Vibrational levels v = 0 to 6 of ²⁷Al¹²⁰Sn

The ⁴Σ⁻ state of ²⁷Al¹²⁰Sn, not rotating and with electron spin ignored, is modelled in cm⁻¹ on the whole line by

H = −1.102 d²/dx² + V, V = 16510y² + 100y³ + 1500y⁴ − 300y⁵, y = 1 − e⁻ˣ < 1.

Here x = 1.2(r − 2.654) for a bond length r in Å, and the reduced mass 22.025 u gives the kinetic coefficient K = 1.102. V was fitted to CCSD(T)/def2-TZVPP energies from 2.41 to 3.11 Å (rms error 1 cm⁻¹ about its unrounded minimum) and made to keep a single well outside that range; the rounded numbers define H.

Enclose the eigenvalues E₀ < … < E₆. Could a single Morse curve have these 7 levels? All claims are about this model, not about experiment.

Bounds, including derived ones and any figure marked "at least", are rounded outwards (lower ones down, upper ones up). Unless stated otherwise, widths and differences come from the printed numbers.

A lower bound on E₆ from a trial function needs one on E₇ first. The Morse curve M = 16700(y + 0.0002)² − 7 lies under V, since V − M ≈ 6.999 − 6.68y − 190y² + 100y³ + 1500y⁴ − 300y⁵ is never negative for y ≤ 1 (Sturm's theorem). Its levels, 271.3725(v + ½) − 1.102(v + ½)² − 7, are lower bounds by the min–max principle: E₀ ≥ 128.4, E₁ ≥ 397.5, E₂ ≥ 664.5, E₃ ≥ 929.3, E₄ ≥ 1191.8, E₅ ≥ 1452.2, E₆ ≥ 1710.3 and E₇ ≥ 1966.3.

As trial functions take φ_v = exp(−(122.47 − v)x − 122.95e⁻ˣ) L_v^(244.94 − 2v)(245.9e⁻ˣ), with L a Laguerre polynomial. They are the eigenfunctions of a Morse curve close to 16659(y + 0.000163)², and their mean energies ε and variances σ² are rational. Kato's inequalities, ε − σ²/(β − ε) ≤ E_v ≤ ε + σ²/(ε − α) for E_(v−1) ≤ α < ε < β ≤ E_(v+1), pass each level's best bound so far to its neighbour. Going down, the first step is 1713.48346 − 4.1775/(1966.3 − 1713.48346) for E₆. Going up from E₀ ≤ 134.6874, the first step is 402.57111 + 1.069/267.88371 for E₁.

v | ε | σ² | lower | upper
0 | 134.68740 | 0.5142 | 134.6854 | 134.6874
1 | 402.57111 | 1.069 | 402.5670 | 402.5752
2 | 668.56087 | 1.671 | 668.5545 | 668.5672
3 | 932.65178 | 1.941 | 932.6443 | 932.6592
4 | 1194.83903 | 2.001 | 1194.8313 | 1194.8467
5 | 1455.11782 | 2.420 | 1455.1084 | 1455.1272
6 | 1713.48346 | 4.1775 | 1713.4669 | 1713.4997

Lehmann's method uses all functions at once: if (H − λ)(H − 1966.3) is negative on a j-dimensional space, at least j levels lie between λ and 1966.3, and as at most 7 lie below that, E_(7−j) > λ. Take exp(−(116.47 + k)x − 122.95e⁻ˣ) for k = 0, …, N − 1, which span φ₀ to φ₆ at N = 7. With Ritz values from above, the widths for some of the levels, in parts per million of the fundamental (267.9 cm⁻¹), are as follows. The first row is the table above, and the others are taken before rounding. Only the first row's time includes optimizing the exponents.

functions | E₀ | E₁ | E₃ | E₄ | E₅ | E₆ | time
one each | 7.5 | 31 | 56 | 57 | 70 | 120 | 800 ms
N = 7 | <0.001 | 0.011 | 1.1 | 5.2 | 13 | 55 | 6 ms
N = 11 | <0.001 | <0.001 | <0.001 | <0.001 | 0.0020 | 1.3 | 10 ms
N = 15 | <0.001 | <0.001 | <0.001 | <0.001 | <0.001 | <0.001 | 10 ms

For v = 3 and 4, ε is provably below E_v (by up to 0.00042), so the mean alone would have been a false upper bound. The best of these enclosures for ²⁷Al¹²⁰Sn, rounded outwards, are:

v | E_v | E_v − 2E_(v−1) + E_(v−2)
0 | [134.68625, 134.68626] | –
1 | [402.56950, 402.56951] | –
2 | [668.56000, 668.56001] | [−1.89277, −1.89273]
3 | [932.65189, 932.65190] | [−1.89863, −1.89859]
4 | [1194.83945, 1194.83946] | [−1.90435, −1.90431]
5 | [1455.11706, 1455.11707] | [−1.90997, −1.90993]
6 | [1713.47921, 1713.47922] | [−1.91548, −1.91544]

A Morse spectrum has equal second differences, so these levels are not one. Extrapolating it from the lowest three gives 15E₂ − 24E₁ + 10E₀ for v = 6. That lies in [1713.59426, 1713.59475], and is too high by at least 0.11 cm⁻¹.

Gaps and ratios use the printed bounds unless stated. Intermediate decimals and uncertified values are each rounded from full precision.